Pairing of 10 active nucleons in orbits of a spherical Nilsson potential: quasi-spin bounds

Above a frozen core, the model keeps six levels (0h9/2, 0i13/2, 1f7/2, 1f5/2, 2p3/2, 2p1/2) at ε = 0, 0.8, 0.9, 4.2, 4.7, 6.1 MeV, with room for Ω = 5, 7, 4, 3, 2, 1 time-reversed pairs. All 10 nucleons are paired (seniority 0). With p_j pairs in level j, and S₊ = Σ S_j₊ creating a pair in any state,
H = 1.6 p₂ + 1.8 p₃ + 8.4 p₄ + 9.4 p₅ + 12.2 p₆ − G S₊S₋, G = 0.4 MeV.
Bound the lowest energy E in this sector.

Bounds are rounded outwards (lower ones down, upper ones up), and the terms that go into them to the safe side. Gaps come from the printed numbers, unless stated otherwise.

The levels are quasi-spins 5/2, 7/2, 2, 3/2, 1, 1/2, with S_j₊S_j₋ = p_j(Ω_j − p_j + 1). The Fermi sea p = (5, 0, 0, 0, 0, 0) gives E ≤ 0 − 0.4·(5·1) = −2. The total quasi-spin is ≤ 11, so its Casimir gives S₊S₋ ≤ 5·18 = 90 and E ≥ 0 − 0.4·90 = −36. The state φ that attains 90 fills each level to 5/22, and has energy (5/22)·74.6 − 36 ≤ −19.04.

Pair vibrations (RPA). Close the lowest level, with five pairs and energy 0. Let b = S_j₋/√Ω_j above and S_j₊/√Ω_j below. Then b†b is at most the number of excitations and [b, b†] ≤ 1, so Bogoliubov's sum of squares for true bosons, if stable, still bounds H from below. Give the bosons the coupling 0.051, and bound the other 0.349 of G by the Casimir. The modes solve
5/z + 7/(1.6 − z) + 4/(1.8 − z) + 3/(8.4 − z) + 2/(9.4 − z) + 1/(12.2 − z) = 1/0.051.
At z = 0.556 the left side is at most 8.99281 + 6.70499 + 3.21544 + 0.38246 + 0.22615 + 0.08589 < 1/0.051, so this chemical potential is stable, and the root below that is ≤ 0.556. Its shift from the closed level gives the zero-point energy, so E ≥ 0 − (0.556 − 0) − 0.349·90 ≥ −31.97.

Cauchy–Schwarz. With weights w = 0.278, 0.34, 0.206, 0.094, 0.058, 0.024 of sum 1, S₊S₋ ≤ Σ S_j₊S_j₋/w_j, so H ≥ Σ f_j(p_j) with convex f_j:
f₁ = −(0.4/0.278) p(6 − p), increments −7.19, −4.32, −1.44, 1.44, 4.32
f₂ = 1.6 p − (0.4/0.34) p(8 − p), increments −6.64, −4.28, −1.93, 0.42, 2.78, 5.13, 7.48
f₃ = 1.8 p − (0.4/0.206) p(5 − p), increments −5.97, −2.08, 1.80, 5.68
f₄ = 8.4 p − (0.4/0.094) p(4 − p), increments −4.37, 4.14, 12.66
f₅ = 9.4 p − (0.4/0.058) p(3 − p), increments −4.39, 9.40
f₆ = 12.2 p − (0.4/0.024) p(2 − p), increments −4.47
The 5 smallest increments end at −4.39 (next: −4.37) and give p = (1, 1, 1, 0, 1, 1), so E ≥ −7.195 − 6.636 − 5.967 + 0 − 4.394 − 4.467 ≥ −28.66.

Two-level pieces. Write H as a sum of five pieces, each with one step of the spectrum and a share of G, so that E is at least the sum of their minima. With q pairs above level k, a piece is tridiagonal in q, for two quasi-spins that Perron–Frobenius makes maximal.
k | piece | quasi-spins | q | lowest ≥
1 | 1.6 q − 0.108 S₊S₋ | 5/2, 17/2 | 0 to 5 | −4.463
2 | 0.2 q − 0.012 S₊S₋ | 6, 5 | 0 to 5 | −0.765
3 | 6.6 q − 0.26 S₊S₋ | 8, 3 | 0 to 5 | −18.616
4 | 1 q − 0.016 S₊S₋ | 19/2, 3/2 | 0 to 3 | −1.251
5 | 2.8 q − 0.004 S₊S₋ | 21/2, 1/2 | 0 to 1 | −0.341
Piece 1 has diagonal (−0.54, −1.1, −1.228, −0.924, −0.188, 0.98) and off-diagonal −0.108·(√85, 16, √405, √448, √325). Shifted by 4.463, its pivots are 3.92, 3.11, 2.27, 1.46, 0.702, 0.044 > 0.
Piece 4 has diagonal (−1.2, −0.072, 1.12, 2.376) and off-diagonal −0.016·(15, 16, √153). Shifted by 1.251, its pivots are 0.0510, 0.0496, 1.05, 3.6 > 0.
Piece 5 has diagonal (−0.34, 2.508) and off-diagonal −0.004·(√85). Shifted by 0.341, its pivots are 0.00100, 1.5 > 0.
Summing all five, E ≥ −25.44.

Barta. No off-diagonal element of H is positive, so E is at least the least local energy Hψ/ψ of any ψ > 0. With the amplitude Π x_j^p_j on each placement of the 5 pairs, Hψ/ψ = Σ 2ε_j p_j − G[5 + (Σ p_j/x_j)(Σ (Ω_j − p_j) x_j)]. For x = 1, 0.802, 0.783, 0.436, 0.408, 0.346, the five lowest of the 169 fillings p and the highest are
(0, 5, 0, 0, 0, 0): 8 − 0.4·(5 + 6.23442·12.206) ≥ −24.439
(0, 4, 1, 0, 0, 0): 8.2 − 0.4·(5 + 6.2647·12.225) ≥ −24.435
(5, 0, 0, 0, 0, 0): 0 − 0.4·(5 + 5·11.216) ≥ −24.432
(0, 3, 2, 0, 0, 0): 8.4 − 0.4·(5 + 6.295·12.244) ≥ −24.431
(0, 2, 3, 0, 0, 0): 8.6 − 0.4·(5 + 6.3252·12.263) ≥ −24.427
(3, 0, 0, 0, 1, 1): 21.6 − 0.4·(5 + 8.341154·12.462) ≥ −21.979
So E ≥ −24.439.

The projected BCS state (S₁₊ + 0.81 S₂₊ + 0.79 S₃₊ + 0.41 S₄₊ + 0.39 S₅₊ + 0.32 S₆₊)⁵|0⟩/5! has a squared norm of about 1660, the t⁵ coefficient of (1 + t)⁵ (1 + 0.6561 t)⁷ (1 + 0.6241 t)⁴ (1 + 0.1681 t)³ (1 + 0.1521 t)² (1 + 0.1024 t). It has ⟨p⟩ ≈ 1.77, 1.81, 0.995, 0.236, 0.143, 0.0490 and, from unrounded values, Σ 2ε_j⟨p_j⟩ ≤ 8.60843 and ⟨S₊S₋⟩ ≥ 81.38117, so E ≤ 8.60843 − 0.4·81.38117 ≤ −23.9440. Barta's least and greatest local energies Hψ/ψ for a converged ψ > 0 (169 components, 30 ms) give −23.9457 ≤ E ≤ −23.9456, with ⟨p⟩ ≈ 1.77, 1.81, 0.994, 0.240, 0.140, 0.0492. That upper bound is a gain of 21.9456 MeV on the sea, of which this projected state misses 0.0073%.

The column G = 0.4 gives the gap from each lower bound above to −23.9456, as a share of that gain. The other two use their own gains, and retuned, unrounded bounds.
method | G = 0.1 | G = 0.4 | G = 1.6 | time
Casimir | 423% | 55% | 13% | <1 ms
bosons | 164% | 37% | 9.4% | 0.2 s
Cauchy–Schwarz | 45% | 21% | 20% | 90 ms
two-level pieces | 81% | 6.8% | 0.57% | 0.2 s
Barta | 41% | 2.2% | 0.23% | 50 ms